Moment hierarchy for the spin-1 Heisenberg model on the simplex-decorated NbO net, J = (0.6, 1, −0.5)

Spins 1 sit on the infinite NbO net with every site replaced by a fully connected group of sites, one for each of its bonds. Its 3D cell has twelve sites (A1 to A12), and A7(−1,−1,0) is A7 shifted by (−1,−1,0) cells. Each cell's 24 bonds form three symmetry classes:
class 1, J₁ = 0.6: A1–A3, A1–A4, A2–A3, A2–A4, A5–A6, A5–A8, A6–A7, A7–A8, A9–A10, A9–A12, A10–A11, A11–A12 (making squares)
class 2, J₂ = 1: A1–A2, A3–A4, A5–A7, A6–A8, A9–A11, A10–A12 (making dimers)
class 3, J₃ = −0.5: A1–A7(−1,−1,0), A2–A5, A3–A9, A4–A11(−1,0,−1), A6–A10(0,1,0), A8–A12(0,0,−1) (making dimers)
H = Σ J Sᵢ·Sⱼ counts each bond once, with ħ = 1. Bound the ground-state energy per site, e.

Bounds and proved ranges are rounded outwards (lower ends down, upper ends up), and a tiny safety margin can shift even round values. Gaps and percentages come from the printed numbers.

Let c₁, c₂, c₃ be the means of ⟨S·S⟩ over each class. Then e = 0.6 c₁ + 0.5 c₂ − 0.25 c₃. Adding angular momenta shows c₂ ≥ −2 on a bond, −c₃ ≥ −1 on a bond and 4c₁ + 2c₂ ≥ −4 on a tetrahedron (A1, A2, A3, A4). Multiplying by 0.2, 0.25 and 0.15 and summing gives e ≥ −1.2500.

Any state bounds e from above. These repeat a unit along the given cell vectors, perhaps with commuting or disjoint gates on top, so that interval arithmetic can evaluate them on the infinite lattice.
optimized unit | repeated by | e ≤
twelve unentangled spins | (1,0,0) (0,1,0) (0,0,1) | −0.75 + 10⁻⁶
twelve spins with 24 commuting gates exp(−iθSᶻSᶻ), one a bond, in local axes | (1,0,0) (0,1,0) (0,0,1) | −0.9660
three 8-site clusters | (1,1,0) (1,0,1) (0,1,1) | −1.0257
three 8-site clusters joined by six 3-site and three 2-site gates | (1,1,2) (1,0,0) (0,1,0) | −1.0367

The matrix ⟨P†Q⟩ over any list of operators is positive semidefinite in every state. A ground state averaged over symmetries keeps its energy, so entries can be equated under translations and 48 point operations, and many vanish or coincide by spin symmetries and time reversal. Optimizing over the remaining entries, or moments, is a semidefinite program, whose dual certificate is verified in interval arithmetic. The list is centred on A1, with 1 included, and reach is the sum of an operator's sites' distances from the centre, in bonds. For example, with A1, A3, A2 as sites 0 to 2, the matrix's real part, summed over components, includes
P \ Q | S₀ | S₁ | S₂ | iS₀×S₁ | iS₀×S₂
S₀ | 2 | c₁ | c₂ | −c₁ | −c₂
S₁ | c₁ | 2 | c₁ | c₁ | 0
S₂ | c₂ | c₁ | 2 | 0 | c₂
iS₀×S₁ | −c₁ | c₁ | 0 | 4 − c₁ − ⟨(S₀·S₁)²⟩ | 2c₁ − Re⟨(S₀·S₁)(S₀·S₂)⟩
iS₀×S₂ | −c₂ | 0 | c₂ | 2c₁ − Re⟨(S₀·S₁)(S₀·S₂)⟩ | 4 − c₂ − ⟨(S₀·S₂)²⟩

rung | operators added (how many) | moments | e ≥ | relative gap to −1.0367 | uncertified c₁, c₂, c₃ | seconds
1 | Sᵢ to reach 1 (5) | 5 | −1.5001 | 45% | 0.00, −2.00, 2.00 | <0.1
2 | Sᵢ to reach 5 (77) | 124 | −1.5001 | 45% | 0.00, −2.00, 2.00 | <0.1
3 | Sᵢ·Sⱼ on bonds to reach 6 (37) | 204 | −1.5001 | 45% | 0.00, −2.00, 2.00 | 0.1
4 | Sᵢ×Sⱼ on bonds to reach 8 (64) | 506 | −1.1014 | 6.2% | −0.02, −1.83, 0.68 | 0.6
5 | rank-2 SᵢSⱼ on bonds to reach 6 (37) | 506 | −1.1014 | 6.2% | −0.02, −1.83, 0.68 | 0.6
6 | products of spins two steps apart to reach 3 (45) | 858 | −1.0887 | 5.0% | −0.02, −1.84, 0.63 | 1
7 | three-spin products to reach 3 (52) | 1387 | −1.0817 | 4.3% | −0.01, −1.84, 0.61 | 2
8 | Sᵢ to reach 6 (127); Sᵢ·Sⱼ on bonds to reach 9 (100); Sᵢ×Sⱼ on bonds to reach 11 (181); rank-2 SᵢSⱼ on bonds to reach 9 (100); products of spins two steps apart to reach 6 (153); three-spin products to reach 5 (88) | 4479 | −1.0796 | 4.1% | −0.01, −1.84, 0.60 | 55
Rank 2 is the symmetric traceless part of the tensor product, and pairs two steps apart get all three products. Three-spin products live on connected triples, as Sᵢ(Sⱼ·Sₖ) and Sᵢ·(Sⱼ×Sₖ). The levels of a bond require −c₃ ≥ −1, but rungs 1, 2 and 3 have −2.00, −2.00 and −2.00. Rung 4 has −0.68. Here and below, a list inherits the bound of any list that it contains, where that is higher than its own solve gave.

Starting from rung 7's −1.0817, each group of operators is either dropped or extended by one shell, and the extensions' gains were used to choose rung 8:
operators | e ≥ if dropped | next reach (how many) | moments | e ≥ if extended
Sᵢ | −1.0897 | 6 (127) | 1703 | −1.0815
Sᵢ·Sⱼ on bonds | −1.0837 | 7 (55) | 1491 | −1.0815
Sᵢ×Sⱼ on bonds | −1.1016 | 9 (100) | 1722 | −1.0810
rank-2 SᵢSⱼ on bonds | −1.0817 | 7 (55) | 1491 | −1.0817
products of spins two steps apart | −1.0839 | 4 (81) | 1613 | −1.0812
three-spin products | −1.0887 | 4 (76) | 1543 | −1.0814
Dropping Sᵢ×Sⱼ on bonds costs most, 0.0199 or 44% of that rung's gap. Of the extensions that were run, that of Sᵢ×Sⱼ on bonds gains most, 0.0007 or 1.6% of that rung's gap.

Rung 8 raises the −1.2500 worked out above to −1.0796, with a separate certificate that isn't printed. So −1.0796 ≤ e ≤ −1.0367, which is 0.2867 to 0.3296 below the unentangled state's −0.75. Diagonalizing 12 sites with periods (1,0,0) (0,1,0) (0,0,1) gives an uncertified −1.1152, which the lower bound rules out for the infinite lattice. Minimizing and maximizing a mean under rung 7 and e ≤ −1.0367 bounds it too.
symmetry-averaged mean | rung 8, uncertified | best trial state | proved range
c₁ | −0.012 | −0.005 | −0.161 to 0.029
c₂ | −1.844 | −1.871 | −1.990 to −1.495
c₃ | 0.602 | 0.394 | 0.168 to 0.901
S·S on A1–A9 (2 steps) | −0.004 | not run | −0.165 to 0.099
S·S on A1–A5 (2 steps) | −0.655 | not run | −1.064 to −0.170
S·S on A1–A10(−1,0,0) (3 steps) | −0.003 | not run | −0.567 to 0.540
S·S on A1–A10 (3 steps) | −0.001 | not run | not run
S·S on A1–A6(0,−1,0) (4 steps) | −0.0004 | not run | not run

At other values of the spin S, rung 7 and a state with commuting gates, its repeating unit and angles chosen afresh for each row, give these bounds, beside the rung's uncertified means, all divided by S²:
S | e/S² ≥ | e/S² ≤ | relative gap | c₁ | c₂ | c₃ | S·S on A1–A9
1/2 | −1.5420 | −1.4999 | 2.8% | −0.001 | −2.92 | 0.32 | −0.0004
3/2 | −0.9530 | −0.8829 | 7.9% | −0.02 | −1.50 | 0.77 | −0.01
2 | −0.8959 | −0.8461 | 5.9% | −0.02 | −1.35 | 0.84 | −0.01
5/2 | −0.8638 | −0.8253 | 4.7% | −0.02 | −1.27 | 0.88 | −0.01
3 | −0.8433 | −0.8119 | 3.9% | −0.01 | −1.22 | 0.90 | −0.01